Grand potential of free fermions on the stacked Lieb lattice with two types of bond at T = 1

The infinite stacked Lieb lattice has sites A, B and C in each cell (r₁,r₂,r₃). With a bare letter meaning cell 0, the bonds of type 1 are the translates of A–B, A–B(−1,0,0), A–C, A–C(0,−1,0), B–B(0,0,1) and C–C(0,0,1); those of type 2 are the translates of A–A(0,0,1). Spinless fermions hop with the one-particle matrix h, whose elements are −3 on type 1 and −1 on type 2, at zero chemical potential. With Boltzmann's constant 1, bound W = −T ln 2 − Ω, where Ω is the grand potential per site.

Bounds are rounded outwards (lower ones down, upper ones up), and the gaps between them come from the printed numbers.

Over h's eigenvalues ε, Ω = ⟨ε⟩/2 − T⟨ln 2cosh(ε/2T)⟩. So W is the mean of g(x) = ln cosh((1/2)√x) over the spectrum of x = h². As a sum of T ln(1 + x/ν²) over Matsubara frequencies ν, g has derivatives of alternating sign. The absolute entries of h map the site weights (7, 6, 6) to (86, 78, 78), at most 13 times as much, so x ≤ 169.

Summing the squares in a row of hᵏ gives the diagonal of h²ᵏ.
At A, h²: 4×3² + 2×1² = 38; h⁴: 38² + 8×12² + 4×9² + 2×1² = 2922; h⁶: 4×213² + 2×183² + 8×45² + 8×39² + 12×27² + 2×1² = 285572; h⁸: 2922² + 8×1440² + 4×972² + 2×652² + 24×216² + 12×162² + 8×120² + 4×81² + 2×1² = 31332346.
At B and C, h²: 4×3² = 36; h⁴: 36² + 4×12² + 8×9² = 2520; h⁶: 2×213² + 2×207² + 12×63² + 4×39² + 8×27² = 235980; h⁸: 2520² + 4×1440² + 6×1098² + 2×936² + 12×306² + 12×216² + 2×162² + 4×120² + 16×81² = 25529184.

For k = 0, 1, …, the moments mₖ = ⟨xᵏ⟩ begin 1, 110/3, 2654, 757532/3, 82390714/3, 3223378140, 397869805532, 50956737655240. The means of (169 − x)xᵏ begin 397/3, 10628/3, 588046/3, 45632194/3, 4253896246/3, 146881100128.

A Gauss, Radau or Lobatto rule replaces the spectrum by a few weighted nodes with the same moments up to order K, fixing none, one or both ends of x's range as nodes. The others are the roots of a polynomial that is orthogonal under the weight which vanishes at those ends. The rule integrates a Hermite interpolant of g, whose remainder has one sign, so rules with a node at 0 give lower bounds and the others upper bounds.
K = 1: Lobatto gives (397/507) g(0) + (110/507) g(169), so W ≥ 1.259.
   Gauss gives g(110/3), so W ≤ 2.337.
K = 2: Radau gives 0.4934 g(0) + 0.5066 g(3981/55), so W ≥ 1.803.
   Radau gives 0.93042 g(26.771) + 0.06958 g(169) ≈ 1.7674 + 0.4040, so W ≤ 2.172.
K = 3: Lobatto gives 0.4042 g(0) + 0.563280 g(55.3299) + 0.03255 g(169) ≈ 0 + 1.7048 + 0.1890, so W ≥ 1.893.
   Gauss, from the roots of 5893x² − 698388x + 9967538, gives 0.7648 g(16.60) + 0.2352 g(101.9) ≈ 1.041 + 1.024, so W ≤ 2.065.
K = 4: Radau, from the roots of x² − 152.07x + 4120.4, gives 0.2909 g(0) + 0.5662 g(35.28) + 0.1429 g(116.8) ≈ 0 + 1.2906 + 0.6731, so W ≥ 1.963.
   Radau, from the roots of x² − 98.4750x + 1155.03, gives 0.6943 g(13.61) + 0.2905 g(84.86) + 0.01517 g(169) ≈ 0.817 + 1.137 + 0.088, so W ≤ 2.042.

Gaps are relative to the last row's midpoint, W ≈ 2.00, and some odd K are skipped.
K | W ≥ | W ≤ | gap/W
5 | 1.980 | 2.021 | 2.1%
6 | 1.992 | 2.014 | 1.1%
7 | 1.995 | 2.008 | 0.65%
8 | 1.9993 | 2.0057 | 0.32%
10 | 2.0015 | 2.0035 | 0.10%
12 | 2.00215 | 2.00279 | 0.032%
14 | 2.00234 | 2.00256 | 0.011%
These rules and 14 exact moments took 0.3 s. The high-temperature series begins with about 4.583 − 13.82 + 87.68 − 723.7 ≈ −645.3, with growing terms. Over a range of T, K = 8 gives:
T | W ≥ | W ≤
4 | 0.987379 | 0.987381
2 | 1.53402 | 1.53418
1 | 1.9993 | 2.0057
1/2 | 2.282 | 2.315
1/4 | 2.427 | 2.486

The derivatives of ½√x tanh(√x/2T) and of √x alternate too. At K = 14, the first gives the energy −2.5568 ≤ ⟨H − μN⟩ ≤ −2.5552 per site, hence for the entropy s = (⟨H − μN⟩ − Ω)/T, 0.1386 ≤ s ≤ 0.1406. The second gives −2.642 ≤ Ω ≤ −2.610 at T = 0.